Lehmann's bounds on three ¹A₁ levels of two electrons on charges 3/2, 1 and 3/2 (isosceles triangle with apex angle 90°, R = 2.5 bohr)

Two electrons move in the continuum around fixed point charges: X(1) and X(3) are each a distance R from X(2), at an angle of 90°, where R = 2.5. In atomic units Ĥ = h₁ + h₂ + 1/r₁₂, with h = −∇²/2 − (3/2)/r_X(1) − 1/r_X(2) − (3/2)/r_X(3). Energies omit the Coulomb energy among the centres, 2·(3/2)/2.5 + (9/4)/3.536 ≈ 1.836. The point group is C2v, with X(1) at (0, 1.77, −0.44), X(2) at (0, 0, 1.33) and X(3) at (0, −1.77, −0.44). In the sector ¹A₁ (totally symmetric), the levels are E₀ ≤ E₁ ≤ …, with each multiplet counted once. Enclose the lowest few together.

Energy bounds are rounded outwards (lower ones and ρ down, upper ones up), and certified gaps are rounded up. Heights above E₀ and their percentages come from the printed bounds.

The states of h below −0.389 are counted by the eigenvalues above 1 of its Birman–Schwinger kernel. Expanding that in 1518 Sturmians, with a bound on the rest, shows that eigenvalue number 29 is at most 0.971, so there are only 28: 12×a₁ + 7×b₂ + 6×b₁ + 3×a₂. Gaussian orbitals |i⟩ approximate those, and 2×b₁ + 3×b₂ + 4×a₁ + a₂ more allow for correlation. Bounds on their residuals prove h ≥ Σ eᵢ|i⟩⟨i| − 0.389(1 − P), where P projects on all 38. These are the main ones used below, with their radius about the centre of charge, their mean inverse distance from each kind of centre (which shows where they sit) and their e:

orbital | √⟨r²⟩ | ⟨1/r_X(1)⟩ | ⟨1/r_X(2)⟩ | e
1a₁ | 1.86 | 0.80 | 0.55 | −2.0574
1b₂ | 2.07 | 0.93 | 0.41 | −1.9138
2a₁ | 1.99 | 0.53 | 1.04 | −1.5087
3a₁ | 2.5 | 0.48 | 0.38 | −1.0453
2b₂ | 3.0 | 0.40 | 0.44 | −0.8954
4a₁ | 3.6 | 0.34 | 0.33 | −0.8774

Without repulsion a configuration has its bare energy, the sum of its e. A state with an electron outside P is only known to lie above −2.0574 − 0.389 = −2.4464, a ceiling on every bound from these orbitals. Bazley's projection restores part of the repulsion: by Cauchy–Schwarz, 1/r₁₂ is at least the operator that is (Q r₁₂ Q)⁻¹ on a set Q of configurations and 0 elsewhere, so that replacement lowers every level.

Alone in Q, a configuration is lifted by 1/⟨r₁₂⟩, which is less than its true ⟨1/r₁₂⟩, while the others stay at their bare energies. The lowest few are:

sector | configuration | bare | ⟨r₁₂⟩ | bare + 1/⟨r₁₂⟩ | ⟨1/r₁₂⟩
¹A₁ | (1a₁)² | −2.0574 − 2.0574 = −4.1148 | 2.365 | −3.69 | 0.592
¹A₁ | (1b₂)² | −1.9138 − 1.9138 = −3.8276 | 2.525 | −3.43 | 0.644
¹A₁ | 1a₁ 2a₁ | −2.0574 − 1.5087 = −3.5661 | 2.338 | −3.14 | 0.605
¹A₁ | 1a₁ 3a₁ | −2.0574 − 1.0453 = −3.1027 | 2.759 | −2.74 | 0.504
¹A₁ | (2a₁)² | −1.5087 − 1.5087 = −3.0174 | 2.288 | −2.58 | 0.635
¹A₁ | 1a₁ 4a₁ | −2.0574 − 0.8774 = −2.9348 | 3.744 | −2.67 | 0.352
¹A₁ | 1b₂ 2b₂ | −1.9138 − 0.8954 = −2.8092 | 3.337 | −2.51 | 0.412

That projection supplies a ρ ≤ Eₙ. Take the lowest n Ritz functions ψ of K correlated Gaussians, with upper bounds λ and residuals r = (Ĥ − λ)ψ. If their matrix of (Ĥ − x)(Ĥ − ρ) has k negative eigenvalues, then at least k levels lie between x and ρ, so Eₙ₋ₖ > x. That is Lehmann's bound. Even with half its kinetic energy, h is certified to stay above −3.6. So with T the electrons' kinetic energy and any s > 0, Ĥ + c ≥ (T + s)/2 for c = 7.2 + s/2. Dividing the product by Ĥ + c gives a weighted bound, in which (ρ + c)μ takes the place of ‖r‖² when x is near λ, for a certified μ ≥ 2⟨r|(T + s)⁻¹|r⟩. For comparison, "one by one" estimates the gap from applying that to single functions from the top down, each taking as its ρ the better of the result for the level above and Bazley's bound on it.

¹A₁ has 16·17/2 (a₁⊗a₁) + 10·11/2 (b₂⊗b₂) + 8·9/2 (b₁⊗b₁) + 4·5/2 (a₂⊗a₂) = 237 configurations. With Q made from the lowest orbitals:

orbitals | size of Q | E₀ ≥ | E₁ ≥ | E₂ ≥ | E₃ ≥
1 | 1 | −3.8276 | −3.6920 | −3.5661 | −3.1027
2 | 2 | −3.7137 | −3.5661 | −3.2841 | −3.1027
3 | 4 | −3.7118 | −3.3110 | −3.1027 | −3.0420
4 | 5 | −3.7111 | −3.3099 | −3.1027 | −3.0420
6 | 10 | −3.7072 | −3.3040 | −3.0364 | −2.9348
9 | 18 | −3.7032 | −3.2949 | −3.0342 | −2.8070
13 | 34 | −3.7024 | −3.2938 | −3.0268 | −2.7089
28 | 133 | −3.7007 | −3.2892 | −3.0200 | −2.6986
33 | 184 | −3.6984 | −3.2824 | −3.0083 | −2.6873
38 | 237 | −3.6955 | −3.2716 | −2.9925 | −2.6851

Take n = 3, ρ = −2.686, s = 2 and c = 8.2. In brackets is each Ritz value's gap to its weighted lower bound, with both rounded outwards:

K | λ₀ | λ₁ | λ₂ | seconds
12 | −3.672 (0.192) | −3.228 (0.619) | −2.922 (0.695) | 0.3
24 | −3.6867 (0.0432) | −3.246 (0.117) | −2.947 (0.353) | 0.8
48 | −3.6894 (0.0108) | −3.250 (0.028) | −2.955 (0.069) | 2.3
96 | −3.6901 (0.0015) | −3.2520 (0.0043) | −2.956 (0.014) | 7.2
192 | −3.69021 (0.00020) | −3.25217 (0.00049) | −2.9569 (0.0017) | 26
384 | −3.690228 (0.000027) | −3.252187 (0.000071) | −2.95700 (0.00022) | 110

At K = 384, the certified gaps compare with the estimates from the matrix's diagonal alone:

level | ‖r‖²/(ρ − λ) | unweighted gap | μ(ρ + c)/(ρ − λ) | weighted gap | one by one
E₀ | 0.0507/1.004228 ≈ 0.050 | 0.052 | 4.64×10⁻⁶·5.514/1.004228 ≈ 2.5×10⁻⁵ | 0.000027 | 5.2×10⁻⁵
E₁ | 0.0461/0.566187 ≈ 0.081 | 0.082 | 7.10×10⁻⁶·5.514/0.566187 ≈ 6.9×10⁻⁵ | 0.000071 | 0.00013
E₂ | 0.0409/0.27100 ≈ 0.15 | 0.16 | 1.01×10⁻⁵·5.514/0.27100 ≈ 0.00021 | 0.00022 | 0.00021

level | leading configurations (uncertified) | best enclosure | height above E₀
E₀ | (1a₁)² 75%, (1b₂)² 23% | [−3.690255, −3.690228] | —
E₁ | (1b₂)² 44%, 1a₁ 2a₁ 32% | [−3.252258, −3.252187] | [0.437970, 0.438068] (±0.011%)
E₂ | 1a₁ 2a₁ 55%, (1b₂)² 22% | [−2.95722, −2.95700] | [0.733008, 0.733255] (±0.017%)